Is there a gap in a qubit chain with the moves 0011 ↔ 1100 and 0100 ↔ 1010?

Each site of an infinite chain has the states |0⟩, |1⟩, and H = Σhᵢ, where hᵢ acts on 4 consecutive sites as P₁ + P₂ + 2P₃, with orthogonal projectors on
P₁: |0011⟩ − |1100⟩
P₂: |0100⟩ − |1010⟩
P₃: |1101⟩
Bound Δ, the infimum of the positive spectrum over all finite defects and domain walls between zero-energy states.

Lower bounds on the levels εₘ are rounded down.

Up to period 3, the repeating patterns on which no term acts are 0 and 1.

On 5 sites, h₁+h₂ splits the strings on which it acts into connected classes:
00011 01100 (and 5 more with this spectrum): [[1,−1], [−1,1]]/2, eigenvalues 0, 1
01000 10100 11010: [[1,−1,0], [−1,2,−1], [0,−1,5]]/2, characteristic polynomial 4x³ − 16x² + 15x − 2, eigenvalues 0.159, 1.18, 2.66
01101 (and 2 more with this spectrum): 2

On 7 sites, h₁+h₂+h₃+h₄ has these lowest classes:
0001000 0010100 0011010 1100010: [[1,−1,0,0], [−1,2,−1,0], [0,−1,6,−1], [0,0,−1,1]]/2, characteristic polynomial 4x⁴ − 20x³ + 26x² − 10x + 1, eigenvalues 0.156, 0.408, 1.23, 3.21
0010010 0100100 0101010 1001000 1010100 1011010: [[1,0,−1,0,0,0], [0,2,−1,0,−1,0], [−1,−1,2,0,0,0], [0,0,0,1,−1,0], [0,−1,0,−1,3,−1], [0,0,0,0,−1,5]]/2, characteristic polynomial 16x⁶ − 112x⁵ + 284x⁴ − 320x³ + 156x² − 27x + 1, eigenvalues 0.0501, 0.249, 0.703, 1.40, …
0010011 0011100 0100010 0101011 1010010 1100100 1101010: [[2,−1,0,−1,0,0,0], [−1,2,0,0,0,−1,0], [0,0,1,0,−1,0,0], [−1,0,0,1,0,0,0], [0,0,−1,0,2,0,−1], [0,−1,0,0,0,2,−1], [0,0,0,0,−1,−1,6]]/2, characteristic polynomial 64x⁷ − 512x⁶ + 1520x⁵ − 2144x⁴ + 1496x³ − 480x² + 59x − 2, eigenvalues 0.0538, 0.162, 0.466, 1.09, …
0100011 0101100 1010011 1011100 1101011: [[2,−1,−1,0,0], [−1,1,0,0,0], [−1,0,3,−1,−1], [0,0,−1,1,0], [0,0,−1,0,5]]/2, characteristic polynomial 16x⁵ − 96x⁴ + 192x³ − 148x² + 37x − 2, eigenvalues 0.0739, 0.322, 1.07, 1.78, …

Lower bounds. Let εₘ be the least nonzero level of m consecutive terms with open ends. Terms more than 3 apart commute, so their products are ≥ 0, and ‖h‖ ≤ 2. Squaring the block and adding its translates, as Knabe did, then gives Δ ≥ (mεₘ − 3² × 2)/(m − 3), which no length below makes positive. A semidefinite program also looks for a γ for which H² − γH splits into positive m-term pieces and positive distant products, so Δ ≥ γ.
m | largest matrix | εₘ ≥ | in the class of | unknowns in the program | γ | seconds
4 | 7 | 0.0501 | 0010010 | 52 | fails (≈ −0.92) | 0.05
5 | 11 | 0.0376 | 01000010 | 184 | fails (≈ −0.77) | 0.09
6 | 22 | 0.0376 | 010000101 | – | not run | 0.05
7 | 40 | 0.0292 | 0100001111 | – | not run | 0.08
8 | 72 | 0.0292 | 01000011110 | – | not run | 0.1
9 | 144 | 0.0169 | 010000111111 | – | not run | 0.4

Upper bounds. H maps a finite defect in such patterns only to other shapes and positions of it, and any positive level among these is at least Δ (z is the Bloch phase per step, tried at ±1). A search of hundreds of defects for low levels gave these examples:
- …111 0 111… cannot move. On it H = 2.
- …000 11 000… only hops, in steps of 2. On it 2H = 2 − z − z⁻¹. Its rank is 0 at z = 1 but 1 at z = −1. So a band rises continuously from zero, as about 2.0 times the squared change in wave number.

Hence Δ = 0, and no block of any length could give a positive bound.